Pairing of 14 active spin-½ atoms in shells of a 2:1 prolate trap: quasi-spin bounds

Above three frozen levels, the model keeps four levels at ε = 0, 1, 2, 3 (in model units), with room for Ω = 3, 6, 6, 10 time-reversed pairs. All 14 spin-½ atoms are paired (seniority 0). With p_j pairs in level j, and S₊ = Σ S_j₊ creating a pair in any state,
H = 2 p₂ + 4 p₃ + 6 p₄ − G S₊S₋, G = 0.6.
Bound the lowest energy E in this sector.

Bounds are rounded outwards (lower ones down, upper ones up), and the terms that go into them to the safe side. Gaps come from the printed numbers, unless stated otherwise.

The levels are quasi-spins 3/2, 3, 3, 5, with S_j₊S_j₋ = p_j(Ω_j − p_j + 1). The Fermi sea p = (3, 4, 0, 0) gives E ≤ 8 − 0.6·(3·1 + 4·3) = −1. The total quasi-spin is ≤ 25/2, so its Casimir gives S₊S₋ ≤ 7·19 = 133 and E ≥ 8 − 0.6·133 = −71.8. The state φ that attains 133 fills each level to 7/25, and has energy (7/25)·96 − 79.8 ≤ −52.9.

Pair vibrations (RPA). Close the lowest level, with three pairs and energy 0. Let b = S_j₋/√Ω_j above and S_j₊/√Ω_j below. Then b†b is at most the number of excitations and [b, b†] ≤ 1, so Bogoliubov's sum of squares for true bosons, if stable, still bounds H from below. Give the bosons the coupling 0.074, and bound the other 0.526 of G by the Casimir. The modes solve
3/z + 6/(2 − z) + 6/(4 − z) + 10/(6 − z) = 1/0.074.
At z = 1.1 the left side is at most 2.728 + 6.667 + 2.069 + 2.041 < 1/0.074, so this chemical potential is stable, and the root below that is ≤ 0.51. Its shift from the closed level gives the zero-point energy, and the four extra pairs count at the chemical potential, so E ≥ 0 + 4·1.1 − (0.51 − 0) − 0.526·133 ≥ −66.1.

Schur complement. The state φ draws 7 of 25 places without replacement, so its energy variance is (7·18/24)·[480/25 − (96/25)²] ≤ 23.39. Orthogonal to φ the quasi-spin is ≤ 23/2, so S₊S₋ ≤ 6·18 and H ≥ 8 − 0.6·108 = −56.8. The lower root of (−52.92 − E)(−56.8 − E) = 23.39 gives E ≥ −60.1.

Two-level pieces. Write H as a sum of three pieces, each with one step of the spectrum and a share of G, so that E is at least the sum of their minima. With q pairs above level k, a piece is tridiagonal in q, for two quasi-spins that Perron–Frobenius makes maximal.
k | piece | quasi-spins | q | lowest ≥
1 | 2 q − 0.168 S₊S₋ | 3/2, 11 | 4 to 7 | −10.635
2 | 2 q − 0.222 S₊S₋ | 9/2, 8 | 0 to 7 | −21.475
3 | 2 q − 0.21 S₊S₋ | 15/2, 5 | 0 to 7 | −23.248
Piece 1 has diagonal (−5.272, −5.792, −5.64, −4.816) and off-diagonal −0.168·(√270, √408, √336). Shifted by 10.635, its pivots are 5.36, 3.42, 1.63, 0.00089 > 0.
Piece 2 has diagonal (−4.662, −6.88, −8.21, −8.652, −8.206, −6.872, −4.65, −1.54) and off-diagonal −0.222·(√336, √720, √1050, √1248, √1260, √1056, √630). Shifted by 21.475, its pivots are 16.8, 13.6, 10.7, 7.97, 5.55, 3.41, 1.58, 0.24 > 0.
Piece 3 has diagonal (−13.23, −12.7, −11.33, −9.12, −6.07, −2.18, 2.55, 8.12) and off-diagonal −0.21·(√630, √1080, √1320, √1344, √1170, √840, √420). Shifted by 23.248, its pivots are 10.0, 7.77, 5.79, 4.08, 2.64, 1.54, 1.74, 21 > 0.
Summing all three, E ≥ −55.36.

Barta. No off-diagonal element of H is positive, so E is at least the least local energy Hψ/ψ of any ψ > 0. With the amplitude Π x_j^p_j on each placement of the 7 pairs, Hψ/ψ = Σ 2ε_j p_j − G[7 + (Σ p_j/x_j)(Σ (Ω_j − p_j) x_j)]. For x = 1, 0.8548, 0.7441, 0.6593, the five lowest of the 98 fillings p and the highest are
(0, 0, 6, 1): 30 − 0.6·(7 + 9.581·14.0625) ≥ −55.04
(3, 4, 0, 0): 8 − 0.6·(7 + 7.6795·12.7672) ≥ −55.03
(1, 6, 0, 0): 12 − 0.6·(7 + 8.0192·13.0576) ≥ −55.03
(0, 0, 0, 7): 42 − 0.6·(7 + 10.6174·14.5713) ≥ −55.03
(0, 1, 6, 0): 26 − 0.6·(7 + 9.234·13.867) ≥ −55.03
(3, 0, 0, 4): 24 − 0.6·(7 + 9.068·13.5492) ≥ −53.92
So E ≥ −55.04.

The projected BCS state (S₁₊ + 0.87 S₂₊ + 0.75 S₃₊ + 0.66 S₄₊)⁷|0⟩/7! has a squared norm of about 14041, the t⁷ coefficient of (1 + t)³ (1 + 0.7569 t)⁶ (1 + 0.5625 t)⁶ (1 + 0.4356 t)¹⁰. It has ⟨p⟩ ≈ 1.20, 2.00, 1.61, 2.19 and, from unrounded values, Σ 2ε_j⟨p_j⟩ ≤ 23.58 and ⟨S₊S₋⟩ ≥ 130.1617, so E ≤ 23.58 − 0.6·130.1617 ≤ −54.517. Barta's least and greatest local energies Hψ/ψ for a converged ψ > 0 (98 components, 20 ms) give −54.519 ≤ E ≤ −54.518, with ⟨p⟩ ≈ 1.20, 1.98, 1.62, 2.20. That upper bound is a gain of 53.518 on the sea, of which this projected state misses 0.0019%.

The column G = 0.6 gives the gap from each lower bound above to −54.518, as a share of that gain. The other two use their own gains, and retuned, unrounded bounds.
method | G = 0.15 | G = 0.6 | G = 2.4 | time
Casimir | 240% | 32% | 7.0% | <1 ms
bosons | 130% | 22% | 4.8% | 70 ms
Schur | 195% | 10% | 0.064% | <1 ms
two-level pieces | 46% | 1.6% | 0.076% | 40 ms
Barta | 28% | 0.98% | 0.045% | 30 ms